Casimir bounds for Mn₁₃ as a 13-site fragment of the simple cubic lattice

All 13 sites are Mn³⁺ (s = 2). H = Σ J Sᵢ·Sⱼ over 17 bonds (model values, cm⁻¹):
J = 10 on 1–3, 1–5, 2–4, 2–7, 3–8, 4–10, 5–6, 5–8, 6–7, 6–9, 7–10, 8–9, 9–10, 9–12, 12–13
J = 4 on 6–11, 11–12
Bound E₀, the lowest of its 1.2×10⁹ energies, by splitting H into solvable pieces.

Bounds are rounded outwards (lower ones down, upper ones up). Gaps, the slack and its shares come from the printed numbers.

If H is a sum of pieces, E₀ is at least the sum of their lowest eigenvalues. S(A) sums the spins on the sites A, so S(A)² = Σ s(s+1) + 2Σ Sᵢ·Sⱼ. Two such spins of sizes a and b, coupled to c (written a ⊗ b → c), have S(A)·S(B) = [c(c+1) − a(a+1) − b(b+1)]/2. Images are under (1 2)(3 4)(5 7)(8 10).

Minimizing each bond, E₀ ≥ −15×10×2×(2 + 1) − 2×4×2×(2 + 1) = −948. That would need S₆·S(5,7,9,11) = −4×6 = −24, below its minimum −18.

A star is a site with some of its neighbours. A linear program shares the couplings among stars:
  4 S₆·S(5,7,9,11) ≥ −4×2×(8 + 1) = −72
  6 S₆·S(5,7,9) ≥ −6×2×(6 + 1) = −84
  10 S₈·S(3,5,9) ≥ −10×2×(6 + 1) = −140; likewise S₁₀·S(4,7,9)
  4 S₁₂·S(9,11,13) ≥ −4×2×(6 + 1) = −56
  10 S₁·S(3,5) ≥ −10×2×(4 + 1) = −100; likewise S₂·S(4,7)
  6 S₁₂·S(9,13) ≥ −6×2×(4 + 1) = −60
Pairs in several pieces get their full J: 6 + 4 = 10 on 5–6, 6–9, 9–12, 12–13 (and pairs equivalent by symmetry). So E₀ ≥ −72 − 84 − 2×140 − 56 − 2×100 − 60 = −752. Bicliques such as S(1,8)·S(3,5) gain nothing.

Any state's mean energy bounds E₀ from above. A collinear state with 3, 4, 5, 7, 9, 11, 13 down satisfies every bond and gives −15×40 − 2×16 = −632. In a coupled state Sᵢ acts as gᵢS(A) (projection theorem), with g = 1 at first. Joining A to B adds the energy K times the product S(A)·S(B), where K = Σ J gᵢgⱼ over the bonds between them:
  Align S(1,8) to 4: g = 1/2.
  Align S(2,10) to 4: g = 1/2.
  Align S(4,7) to 4: g = 1/2.
  Align S(9,11,13) to 6: g = 1/3.
  S(9,11,13) with S₁₂, 6 ⊗ 2 → 4: product (20 − 42 − 6)/2 = −14, K = 2×10×(1/3) + 4×(1/3) = 8, energy −112; g scales by (42 − 14)/20 = 7/5 and −2/5.
  S(4,7) with S(9,11,12,13), 4 ⊗ 4 → 8: product (72 − 20 − 20)/2 = 16, K = 0, energy 0; g scales by 1/2 and 1/2.
  S(2,10) with S(4,7,9,11,12,13), 4 ⊗ 8 → 4: product (20 − 20 − 72)/2 = −36, K = 4×10×(1/4)×(1/2) + 10×(7/30)×(1/2) = 37/6, energy −222; g scales by (20 − 36)/20 = −4/5 and 9/5.
  S(2,4,7,9…13) with S₅, 4 ⊗ 2 → 6: product (42 − 20 − 6)/2 = 8, K = 0, energy 0; g scales by (20 + 8)/42 = 2/3 and 1/3.
  S(2,4,5,7,9…13) with S₆, 6 ⊗ 2 → 4: product (20 − 42 − 6)/2 = −14, K = 10×(1/3) + 10×(3/10) + 10×(7/25) + 4×(7/25) = 769/75, energy −10766/75; g scales by (42 − 14)/20 = 7/5 and −2/5.
  S(2,4,5,6,7,9…13) with S₃, 4 ⊗ 2 → 6: product (42 − 20 − 6)/2 = 8, K = 0, energy 0; g scales by (20 + 8)/42 = 2/3 and 1/3.
  S(1,8) with S(2…7,9…13), 4 ⊗ 6 → 2: product (6 − 20 − 42)/2 = −28, K = 2×10×(1/3)×(1/2) + 2×10×(14/45)×(1/2) + 10×(98/375)×(1/2) = 1744/225, energy −48832/225.
So E₀ ≤ −112 − 222 − 10766/75 − 48832/225 = −31256/45, with S = 2.

method | certified E₀ | relative gap to −720.40
17 bonds | ≥ −948.00 | 32%
+ 47 stars | ≥ −752.00 | 4.4%
+ 5 bicliques | ≥ −752.00 | 4.4%
+ mixtures of S(A)², S(B)², S(A)·S(B) on pairs, ≤ 6 connected sites, stars or bicliques (0.7 s) | ≥ −752.00 | 4.4%
SDP, ⟨O†O⟩ ≥ 0 for O linear in the spins (46 moments, <0.1 s) | ≥ −948.01 | 32%
SDP, O quadratic (1655 moments, 3 s) | ≥ −722.19 | 0.25%
collinear | ≤ −632.00 | 12%
coupled | ≤ −694.57 | 3.6%
matrix-product state (80 multiplets kept, S = 2, 3 s) | ≤ −720.40 | 0

Uncertified ⟨Sᵢ·Sⱼ⟩, averaged over images, in the matrix-product state (coupled state in brackets): −4.99 (−4.58) on 1–3, −4.67 (−4.43) on 1–5, −4.68 (−4.58) on 3–8, −4.35 (−4.43) on 5–6, −4.54 (−4.43) on 5–8, −4.38 (−3.92) on 6–9, −4.19 (−3.92) on 6–11, −4.27 (−3.93) on 8–9, −4.21 (−4.67) on 9–12, −4.25 (−4.67) on 11–12, −5.08 (−4.67) on 12–13. The last split's slack, −720.4 + 752 = 31.6, divides among its pieces by how far their means in that state (from unrounded correlations) exceed their minima:
piece | mean | minimum | share with images
10 S₈·S(3,5,9) | −134.86 | −140 | 33%
10 S₁·S(3,5) | −96.6 | −100 | 22%
6 S₆·S(5,7,9) | −78.5 | −84 | 17%
6 S₁₂·S(9,13) | −55.8 | −60 | 13%
4 S₆·S(5,7,9,11) | −69.1 | −72 | 9%
4 S₁₂·S(9,11,13) | −54.2 | −56 | 6%